Bounds on ground-state correlations in the Kondo–Heisenberg model on the Lieb lattice at n = 1

Spin-½ electrons move on an infinite two-dimensional lattice with sites A, B and C in each cell. Each site i also has a localized spin ½, labelled i′. Each cell's bonds, with the far end's cell offset in brackets, are A–B, A–C, B–A(1,0), C–A(0,1). Coordination numbers are 4 for A, and 2 for B and C.

  H = Σ_bonds [−t T_ij + J′ S_i′·S_j′] + Σ_sites J_K S_i·S_i′,

with T_ij = Σ_σ (c†_iσ c_jσ + h.c.), q_i = n_i − 1 and S_i the spin at i. Here t = 1, J′ = 1 and J_K = 3. There is n = 1 electron per site, and e is the ground-state energy per site. What can be proved about ⟨S(B00)·S(B00′)⟩ and ⟨T(A00,B00)⟩ and about other local means, in any ground state averaged over the translations and point symmetries of H? Sites are named by position, so B10 is site B of cell (1,0).

Bounds and proved ranges are rounded outwards (lower ends down, upper ends up). Percentages and ratios come from the printed numbers.

Averaging also over spin rotations and the particle–hole symmetry changes none of the means bounded here. The state's expectation values (moments) have the given density, and obey four more kinds of constraint. Minimizing and maximizing a mean over all symmetric moments that do so is a semidefinite program, whose dual certifies the range.

Positivity: ⟨O†O⟩ ≥ 0 for every O on one bond, and for all linear combinations of the following. Operators are taken from windows: those of radius 0 to 3, counted in bonds, around the site B00 hold 1, 3, 9 and 15 sites. The largest supplies c_i; {b_i, S_i′ c_i}. That of radius 2 supplies S_i; {n_i, n_i², S_i S_i′}; c_i c_i; c†_i c_j; c_i c_j; q_i c_j; S_i c_j; c†_i c_j c_j. Here a pair i, j is a bond; b_iσ = (2n_i,−σ − 1)c_iσ. Adjoints and all spin components are included, and an index may be primed. These involve 703 moments and give e ≥ −2.892.

Energy: a ground state lies below every trial state. Uncorrelated sites, filled at random so as to minimize just the on-site terms, have energy −2.25. A Fermi sea among frozen local spins (hardly any net spin) gives e ≤ −1.966. Separate strips holding 7/8 of the bonds, in matrix-product states of bond dimension 120, give e ≤ −2.665. So the moments' energy is held below −2.665.

Stationarity: ⟨[H, O]⟩ = 0 for every number-conserving O. A search among O of low degree gave eight independent equations with no new moments, raising the bound to −2.888.

Stability: the state is a ground state of H − μN for some chemical potential μ, so ⟨O†[H − μN, O]⟩ ≥ 0. This is imposed for linear combinations of one-site operators from the window of radius 2. Particle–hole symmetry allows μ = 0, so they may add or remove particles. Stability raises the bound on e to −2.886. For Hermitian O it is the sum rule ⟨[O, [H, O]]⟩ ≥ 0:
  O = q(B00) gives 2⟨T(A00,B00)⟩ ≥ 0;
  O = Sᶻ(B00) gives 0.5⟨T(A00,B00)⟩ − 2⟨S(B00)·S(B00′)⟩ ≥ 0.

The table has the proved ranges as constraints are added, and then as some are weakened again.
constraints | ⟨S(B00)·S(B00′)⟩ | ⟨T(A00,B00)⟩ | seconds
single bonds and energy | −0.734 to 0.161 | 0.216 to 2.000 | 0.1
positivity and energy | −0.703 to −0.243 | 0.335 to 0.969 | 3
+ stationarity | −0.666 to −0.293 | 0.421 to 0.896 | 3
+ stability | −0.666 to −0.305 | 0.422 to 0.888 | 7
all four, with the mean-field ceiling −1.966 | −0.686 to −0.238 | 0.278 to 0.913 | 6
no energy ceiling | −0.686 to −0.238 | 0.278 to 0.913 | 6
no energy ceiling and no stability | −0.698 to 0.250 | −0.971 to 0.971 | 3
For ⟨S(B00)·S(B00′)⟩, stationarity narrows the range by 19%, and stability then narrows it by 3.2%. With no ceiling it is 1.2 times as wide, and there stability cuts 53% of the range. For ⟨T(A00,B00)⟩, stationarity narrows the range by 25%, and stability then narrows it by 1.9%. With no ceiling it is 1.4 times as wide, and there stability cuts 67% of the range.

With all constraints, the proved ranges are these, beside uncertified values.
mean | bonds apart | proved range | best trial state | mean field
⟨q(B00)²⟩ | 0 | 0.079 to 0.387 | 0.118 | 0.258
⟨q(A00)²⟩ | 0 | 0.146 to 0.546 | 0.215 | 0.423
⟨T(A00,B00)⟩ | 1 | 0.422 to 0.888 | 0.527 | 0.890
⟨S(B00)·S(B00′)⟩ | 0 | −0.666 to −0.305 | −0.625 | −0.174
⟨S(A00)·S(A00′)⟩ | 0 | −0.598 to −0.102 | −0.514 | −0.098
⟨S(A00′)·S(B00′)⟩ | 1 | −0.533 to −0.079 | −0.149 | −0.250
⟨S(A00)·S(B00)⟩ | 1 | −0.233 to 0.001 | −0.086 | −0.143
⟨S(B00′)·S(C00′)⟩ | 2 | −0.196 to 0.250 | 0.030 | 0.250
⟨S(B00)·S(C00)⟩ | 2 | −0.276 to 0.250 | 0.016 | 0.123
⟨S(A00′)·S(A10′)⟩ | 2 | −0.389 to 0.250 | 0.030 | 0.250
⟨S(A00)·S(A10)⟩ | 2 | −0.339 to 0.250 | 0.012 | 0.039
⟨S(B00)·S(B10)⟩ | 2 | −0.319 to 0.250 | 0.016 | 0.123
⟨q(A00) q(B00)⟩ | 1 | −0.229 to 0.083 | −0.051 | −0.099
⟨q(B00) q(B10)⟩ | 2 | −0.273 to 0.269 | −0.002 | −0.007
⟨q(B00) q(C00)⟩ | 2 | −0.251 to 0.237 | −0.002 | −0.008
⟨q(A00) q(A10)⟩ | 2 | −0.338 to 0.344 | −0.002 | −0.002

The sign of the spin correlation is antiferromagnetic for ⟨S(B00)·S(B00′)⟩, ⟨S(A00)·S(A00′)⟩ and ⟨S(A00′)·S(B00′)⟩, and left open for ⟨S(A00)·S(B00)⟩, ⟨S(B00′)·S(C00′)⟩, ⟨S(B00)·S(C00)⟩, ⟨S(A00′)·S(A10′)⟩, ⟨S(A00)·S(A10)⟩ and ⟨S(B00)·S(B10)⟩. The ranges exclude the mean-field value of ⟨T(A00,B00)⟩, ⟨S(B00)·S(B00′)⟩ and ⟨S(A00)·S(A00′)⟩. The energy itself is known to 53% of the 0.415 gained over the uncorrelated sites: −2.886 ≤ e ≤ −2.665.